Lower bounds from smaller clusters, for a biexciton with hole masses 5 and 2 and electron masses 1.5 and 1 in a plane

Four point charges move in a continuous plane, with H = Σ pᵢ²/2mᵢ + Σᵢ<ⱼ qᵢqⱼ/rᵢⱼ and ħ = 1. Particles 1 to 4 have charges +1, +1, −1, −1 and masses 5, 2, 1.5, 1. E is the bottom of the spectrum, at zero total momentum. Labels such as 13 name groups of particles. Bound E by splitting H.

Bounds are rounded outwards (lower ones down, upper ones up), with each ν in the sums over pairs rounded down. Gaps, and percentages of them, come from the printed numbers.

If H is split into pieces, E is at least the sum of their ground energies. An attraction −g/r with kinetic energy νk²/2, where the momentum k is conjugate to the separation, has the ground energy −2g²/ν. An isolated pair has ν = 1/mᵢ + 1/mⱼ:
attracting pairs | g | ν | energy alone
13 | 1 | 13/15 | −30/13
14 | 1 | 1.2 | −5/3
23 | 1 | 7/6 | −12/7
24 | 1 | 1.5 | −4/3

Drop the repulsions (12, 34) and divide each particle's kinetic energy equally among its attractions. Rounded down, the pairs get ν₁₃ = 13/30; ν₁₄ = 0.6; ν₂₃ = 7/12; ν₂₄ = 0.75, so E ≥ −2[1/(13/30) + 1/0.6 + 1/(7/12) + 1/0.75] ≥ −14.044. Better, particle 1 gives 0.66 to 13 and 0.34 to 14; 2 gives 0.77 to 23 and 0.23 to 24; 3 gives 0.69 to 13 and 0.31 to 23; 4 gives 0.52 to 14 and 0.48 to 24. Then ν₁₃ = 0.592; ν₁₄ = 0.588; ν₂₃ = 0.5916; ν₂₄ = 0.595, and E ≥ −2[1/0.592 + 1/0.588 + 1/0.5916 + 1/0.595] ≥ −13.522.

At zero total momentum p₁ can be eliminated, and any combination Σcₙpₙ with cⱼ − cᵢ = 1 (and c₁ = 0) is conjugate to the separation of i and j. A semidefinite program picks
k₁₃ = 0.44p₂ + p₃ + 0.24p₄, ν₁₃ = 0.694
k₁₄ = 0.32p₂ + 0.17p₃ + p₄, ν₁₄ = 0.842
k₂₃ = −0.6p₂ + 0.4p₃ − 0.17p₄, ν₂₃ = 0.818
k₂₄ = −0.44p₂ − 0.11p₃ + 0.56p₄, ν₂₄ = 0.928
To three decimals, Σνk² is 0.695p₂² + 0.86p₃² + 1.197p₄² + 0.4p₂·p₃ + 0.395p₂·p₄ + 0.394p₃·p₄, and twice the kinetic energy is 0.7p₂² + 0.867p₃² + 1.2p₄² + 0.4p₂·p₃ + 0.4p₂·p₄ + 0.4p₃·p₄. Unrounded, the latter minus the former is positive semidefinite. So E ≥ −2[1/0.694 + 1/0.842 + 1/0.818 + 1/0.928] ≥ −9.858.

A triple can also keep part of a repulsion. Each takes a positive part of the kinetic form, which fixes its three ν (rounded here, with their shares of the isolated values; the rest of each is spent in triples that lack that pair). Its energy is at least inf (hφ)/φ for its Hamiltonian h and any φ > 0 (Barta). Here log φ is a polynomial of 255 terms in compactified distances, and Bernstein expansions verify the infimum. With optimized shares:
134: potential −0.45/r₁₃ − 0.59/r₁₄ + 0.61/r₃₄, with ν₁₃ = 0.3439 (40%), ν₁₄ = 0.5475 (46%), ν₃₄ = 0.2829 (17%). Its pair 14 alone would have −1.272, and the triple is above −1.2956.
234: potential −0.28/r₂₃ − 0.47/r₂₄ + 0.39/r₃₄, with ν₂₃ = 0.2934 (25%), ν₂₄ = 0.5801 (39%), ν₃₄ = 0.1062 (6.4%). Its pair 24 alone would have −0.7616, and the triple is above −0.7736.
123: potential −0.55/r₁₃ − 0.72/r₂₃ + 0.65/r₁₂, with ν₁₃ = 0.5060 (58%), ν₂₃ = 0.7847 (67%), ν₁₂ = 0.1276 (18%). Its pair 23 alone would have −1.321, and the triple is above −1.5598, by a smaller φ of 107 terms.
124: potential −0.41/r₁₄ − 0.53/r₂₄ + 0.35/r₁₂, with ν₁₄ = 0.5538 (46%), ν₂₄ = 0.7527 (50%), ν₁₂ = 0.0728 (10%). Its pair 24 alone would have −0.7464, and the triple is above −1.0768, by a smaller φ of 71 terms.
So E ≥ −1.2956 − 0.7736 − 1.5598 − 1.0768 ≥ −4.706.

From above, 200 correlated Gaussians give E ≤ −3.905, in ball arithmetic. Relative to that energy:
pieces | E ≥ | gap | seconds
pairs, equal shares | −14.044 | 260% | –
pairs, tuned shares | −13.522 | 246% | –
pairs, mixed momenta | −9.858 | 152% | 0.04
triples | −4.706 | 21% | 320
Thus −4.706 ≤ E ≤ −3.905, from the row for triples. Triples close 87% of the gap that pairs leave.

The rest is uncertified. The triples' own trial energies add up to −4.543, so up to about 20% of their gap comes from bounding them, and the rest from the splitting. With the repulsions dropped, the best triples would give about −9.32. In the Gaussian state the repulsion is 1.54 (12) and 1.50 (34), or 51% of the pairs' gap of 5.953. Each triple's mean in that state exceeds its bound. The last column is the loss, relative to |E|, of the best splitting without that triple and its copies.
triple | mean | excess, over all copies | loss without it
134 | −1.0794 | 0.2162 | 12%
234 | −0.5803 | 0.1933 | 7.2%
123 | −1.3790 | 0.1808 | 21%
124 | −0.8668 | 0.2100 | 8.6%

The relaxations' optimal ⟨1/r⟩, beside the Gaussian state's:
pairs | coupling | pairs' optimum | triples' optimum | Gaussians
12 | +1 | dropped | 1.4 | 1.54
13 | −1 | 5.76 | 3.6 | 3.76
14 | −1 | 4.75 | 2.8 | 2.35
23 | −1 | 4.89 | 2.7 | 2.39
24 | −1 | 4.31 | 2.5 | 2.35
34 | +1 | dropped | 1.1 | 1.50